Bounding H² instead of H: ten Majorana fermions with seven couplings

The γᵢ are Hermitian, with γᵢγⱼ + γⱼγᵢ = 2δᵢⱼ, and act on 32 states, of both fermion parities. A string is a Hermitian product such as iγ₁γ₂, and squares to 1. Enclose the lowest eigenvalue E₀ of
  (a) H = iγ₁γ₄ − iγ₁γ₅ − γ₁γ₄γ₈γ₁₀ + γ₂γ₄γ₆γ₉ − γ₃γ₄γ₆γ₈ − γ₄γ₈γ₉γ₁₀ − γ₆γ₇γ₈γ₁₀
  (b) H = iγ₁γ₄ + 2iγ₁γ₅ + 2γ₁γ₄γ₈γ₁₀ − γ₂γ₄γ₆γ₉ + 2γ₃γ₄γ₆γ₈ − 2γ₄γ₈γ₉γ₁₀ − γ₆γ₇γ₈γ₁₀

Bounds are rounded outwards (lower ones down, upper ones up). Percentages come from the rounded numbers as printed.

(a) A sum Σ aP of mutually anticommuting strings squares to Σ a², so it is at least −√(Σ a²). Splitting the terms into such groups,
  iγ₁γ₄ − iγ₁γ₅ ≥ −√(1 + 1) = −√2
  γ₂γ₄γ₆γ₉ − γ₆γ₇γ₈γ₁₀ ≥ −√(1 + 1) = −√2
  −γ₁γ₄γ₈γ₁₀ − γ₄γ₈γ₉γ₁₀ ≥ −√(1 + 1) = −√2
  −γ₃γ₄γ₆γ₈ ≥ −1
and E₀ ≥ −1 − 3√2 ≥ −5.2427.

In H², only commuting pairs leave cross terms:
  2(iγ₁γ₄)(−γ₁γ₄γ₈γ₁₀) = 2iγ₈γ₁₀
  2(iγ₁γ₄)(−γ₆γ₇γ₈γ₁₀) = −2iγ₁γ₄γ₆γ₇γ₈γ₁₀
  2(−iγ₁γ₅)(γ₂γ₄γ₆γ₉) = −2iγ₁γ₂γ₄γ₅γ₆γ₉
  2(−iγ₁γ₅)(−γ₃γ₄γ₆γ₈) = 2iγ₁γ₃γ₄γ₅γ₆γ₈
  2(−iγ₁γ₅)(−γ₄γ₈γ₉γ₁₀) = −2iγ₁γ₄γ₅γ₈γ₉γ₁₀
  2(−iγ₁γ₅)(−γ₆γ₇γ₈γ₁₀) = 2iγ₁γ₅γ₆γ₇γ₈γ₁₀
  2(−γ₁γ₄γ₈γ₁₀)(−γ₃γ₄γ₆γ₈) = 2γ₁γ₃γ₆γ₁₀
  2(−γ₁γ₄γ₈γ₁₀)(−γ₆γ₇γ₈γ₁₀) = −2γ₁γ₄γ₆γ₇
  2(γ₂γ₄γ₆γ₉)(−γ₃γ₄γ₆γ₈) = 2γ₂γ₃γ₈γ₉
  2(γ₂γ₄γ₆γ₉)(−γ₄γ₈γ₉γ₁₀) = 2γ₂γ₆γ₈γ₁₀
  2(−γ₃γ₄γ₆γ₈)(−γ₄γ₈γ₉γ₁₀) = 2γ₃γ₆γ₉γ₁₀
  2(−γ₃γ₄γ₆γ₈)(−γ₆γ₇γ₈γ₁₀) = 2γ₃γ₄γ₇γ₁₀
  2(−γ₄γ₈γ₉γ₁₀)(−γ₆γ₇γ₈γ₁₀) = 2γ₄γ₆γ₇γ₉
So H² = 7 + 2iγ₈γ₁₀ − 2iγ₁γ₄γ₆γ₇γ₈γ₁₀ − 2iγ₁γ₂γ₄γ₅γ₆γ₉ + 2iγ₁γ₃γ₄γ₅γ₆γ₈ − 2iγ₁γ₄γ₅γ₈γ₉γ₁₀ + 2iγ₁γ₅γ₆γ₇γ₈γ₁₀ + 2γ₁γ₃γ₆γ₁₀ − 2γ₁γ₄γ₆γ₇ + 2γ₂γ₃γ₈γ₉ + 2γ₂γ₆γ₈γ₁₀ + 2γ₃γ₆γ₉γ₁₀ + 2γ₃γ₄γ₇γ₁₀ + 2γ₄γ₆γ₇γ₉.

Grouping again,
  −2γ₁γ₄γ₆γ₇ − 2iγ₁γ₂γ₄γ₅γ₆γ₉ + 2γ₄γ₆γ₇γ₉ ≤ √(4 + 4 + 4) = 2√3
  2γ₂γ₃γ₈γ₉ + 2γ₁γ₃γ₆γ₁₀ − 2iγ₁γ₄γ₆γ₇γ₈γ₁₀ + 2iγ₁γ₅γ₆γ₇γ₈γ₁₀ ≤ √(4 + 4 + 4 + 4) = 4
  2γ₃γ₄γ₇γ₁₀ + 2γ₂γ₆γ₈γ₁₀ ≤ √(4 + 4) = 2√2
  2iγ₈γ₁₀ + 2γ₃γ₆γ₉γ₁₀ ≤ √(4 + 4) = 2√2
  2iγ₁γ₃γ₄γ₅γ₆γ₈ − 2iγ₁γ₄γ₅γ₈γ₉γ₁₀ ≤ 4 (term by term)
Thus H² ≤ 15 + 4√2 + 2√3 and E₀ ≥ −4.9114.

For an upper bound, start from the uniform mixture with iγ₁γ₅ = γ₃γ₄γ₆γ₈ = γ₆γ₇γ₈γ₁₀ = γ₄γ₈γ₉γ₁₀ = 1. With c = cos θ and s = sin θ, U = exp(iθG/2) has U†PU = cP + i·sPG if P anticommutes with G. Apply U in turn for
  G = iγ₂γ₄γ₇γ₈γ₉γ₁₀, c₁ = 21/29, s₁ = −20/29
  G = iγ₁γ₉, c₂ = 12/13, s₂ = −5/13
  G = γ₁γ₃γ₆γ₈, c₃ = 24/25, s₃ = 7/25
Only products of the fixed strings have nonzero means in the starting state, so ⟨iγ₁γ₄⟩ = −s₃ = −7/25, ⟨iγ₁γ₅⟩ = ⟨γ₄γ₈γ₉γ₁₀⟩ = c₂c₃ = 288/325, ⟨γ₁γ₄γ₈γ₁₀⟩ = −s₂ = 5/13, ⟨γ₂γ₄γ₆γ₉⟩ = s₁c₂c₃ = −1152/1885, ⟨γ₃γ₄γ₆γ₈⟩ = c₃ = 24/25, ⟨γ₆γ₇γ₈γ₁₀⟩ = c₁ = 21/29. This gives ⟨H⟩ = −7/25 − 288/325 − 5/13 − 1152/1885 − 24/25 − 288/325 − 21/29 ≤ −4.7322.

Hence −4.9114 ≤ E₀ ≤ −4.7322, a gap of 3.8% of the trial energy's depth below the spectrum's mean (at 0). Numerically (uncertified) E₀ ≈ −4.7837, so the lower bound has 71% of the slack.

(b) Grouping the terms,
  iγ₁γ₄ + 2iγ₁γ₅ ≥ −√(1 + 4) = −√5
  −γ₂γ₄γ₆γ₉ − γ₆γ₇γ₈γ₁₀ ≥ −√(1 + 1) = −√2
  2γ₁γ₄γ₈γ₁₀ − 2γ₄γ₈γ₉γ₁₀ ≥ −√(4 + 4) = −2√2
  2γ₃γ₄γ₆γ₈ ≥ −2
and E₀ ≥ −2 − 3√2 − √5 ≥ −8.4788.

The cross terms are
  2(iγ₁γ₄)(2γ₁γ₄γ₈γ₁₀) = −4iγ₈γ₁₀
  2(iγ₁γ₄)(−γ₆γ₇γ₈γ₁₀) = −2iγ₁γ₄γ₆γ₇γ₈γ₁₀
  2(2iγ₁γ₅)(−γ₂γ₄γ₆γ₉) = −4iγ₁γ₂γ₄γ₅γ₆γ₉
  2(2iγ₁γ₅)(2γ₃γ₄γ₆γ₈) = 8iγ₁γ₃γ₄γ₅γ₆γ₈
  2(2iγ₁γ₅)(−2γ₄γ₈γ₉γ₁₀) = 8iγ₁γ₄γ₅γ₈γ₉γ₁₀
  2(2iγ₁γ₅)(−γ₆γ₇γ₈γ₁₀) = −4iγ₁γ₅γ₆γ₇γ₈γ₁₀
  2(2γ₁γ₄γ₈γ₁₀)(2γ₃γ₄γ₆γ₈) = 8γ₁γ₃γ₆γ₁₀
  2(2γ₁γ₄γ₈γ₁₀)(−γ₆γ₇γ₈γ₁₀) = 4γ₁γ₄γ₆γ₇
  2(−γ₂γ₄γ₆γ₉)(2γ₃γ₄γ₆γ₈) = 4γ₂γ₃γ₈γ₉
  2(−γ₂γ₄γ₆γ₉)(−2γ₄γ₈γ₉γ₁₀) = −4γ₂γ₆γ₈γ₁₀
  2(2γ₃γ₄γ₆γ₈)(−2γ₄γ₈γ₉γ₁₀) = −8γ₃γ₆γ₉γ₁₀
  2(2γ₃γ₄γ₆γ₈)(−γ₆γ₇γ₈γ₁₀) = −4γ₃γ₄γ₇γ₁₀
  2(−2γ₄γ₈γ₉γ₁₀)(−γ₆γ₇γ₈γ₁₀) = 4γ₄γ₆γ₇γ₉
So H² = 19 − 4iγ₈γ₁₀ − 2iγ₁γ₄γ₆γ₇γ₈γ₁₀ − 4iγ₁γ₂γ₄γ₅γ₆γ₉ + 8iγ₁γ₃γ₄γ₅γ₆γ₈ + 8iγ₁γ₄γ₅γ₈γ₉γ₁₀ − 4iγ₁γ₅γ₆γ₇γ₈γ₁₀ + 8γ₁γ₃γ₆γ₁₀ + 4γ₁γ₄γ₆γ₇ + 4γ₂γ₃γ₈γ₉ − 4γ₂γ₆γ₈γ₁₀ − 8γ₃γ₆γ₉γ₁₀ − 4γ₃γ₄γ₇γ₁₀ + 4γ₄γ₆γ₇γ₉.

Grouping again,
  4γ₁γ₄γ₆γ₇ + 8iγ₁γ₃γ₄γ₅γ₆γ₈ ≤ √(16 + 64) = 4√5
  −4iγ₁γ₂γ₄γ₅γ₆γ₉ + 4γ₄γ₆γ₇γ₉ ≤ √(16 + 16) = 4√2
  4γ₂γ₃γ₈γ₉ − 2iγ₁γ₄γ₆γ₇γ₈γ₁₀ − 4iγ₁γ₅γ₆γ₇γ₈γ₁₀ ≤ √(16 + 4 + 16) = 6
  8γ₁γ₃γ₆γ₁₀ − 4iγ₈γ₁₀ − 8γ₃γ₆γ₉γ₁₀ ≤ √(64 + 16 + 64) = 12
  −4γ₃γ₄γ₇γ₁₀ − 4γ₂γ₆γ₈γ₁₀ ≤ √(16 + 16) = 4√2
  8iγ₁γ₄γ₅γ₈γ₉γ₁₀ ≤ 8
Thus H² ≤ 45 + 8√2 + 4√5 and E₀ ≥ −8.0783.

For an upper bound, start from the uniform mixture with iγ₁γ₅ = γ₃γ₄γ₆γ₈ = −1, γ₆γ₇γ₈γ₁₀ = γ₄γ₈γ₉γ₁₀ = 1. Apply U in turn for
  G = iγ₁γ₉, c₁ = 15/17, s₁ = 8/17
  G = iγ₂γ₄γ₇γ₈γ₉γ₁₀, c₂ = 15/17, s₂ = 8/17
  G = γ₁γ₃γ₆γ₈, c₃ = 40/41, s₃ = −9/41
Then ⟨iγ₁γ₄⟩ = s₃ = −9/41, ⟨iγ₁γ₅⟩ = −c₁c₃ = −600/697, ⟨γ₁γ₄γ₈γ₁₀⟩ = −s₁c₂ = −120/289, ⟨γ₂γ₄γ₆γ₉⟩ = s₂c₃ = 320/697, ⟨γ₃γ₄γ₆γ₈⟩ = −c₃ = −40/41, ⟨γ₄γ₈γ₉γ₁₀⟩ = c₁c₃ = 600/697, ⟨γ₆γ₇γ₈γ₁₀⟩ = c₂ = 15/17. This gives ⟨H⟩ = −9/41 + 2·(−600/697) + 2·(−120/289) − 320/697 + 2·(−40/41) − 2·(600/697) − 15/17 ≤ −7.7859.

Hence −8.0783 ≤ E₀ ≤ −7.7859, a gap of 3.8% of the trial energy's depth below the spectrum's mean (at 0). Numerically E₀ ≈ −7.9299, so the lower bound has 51% of the slack.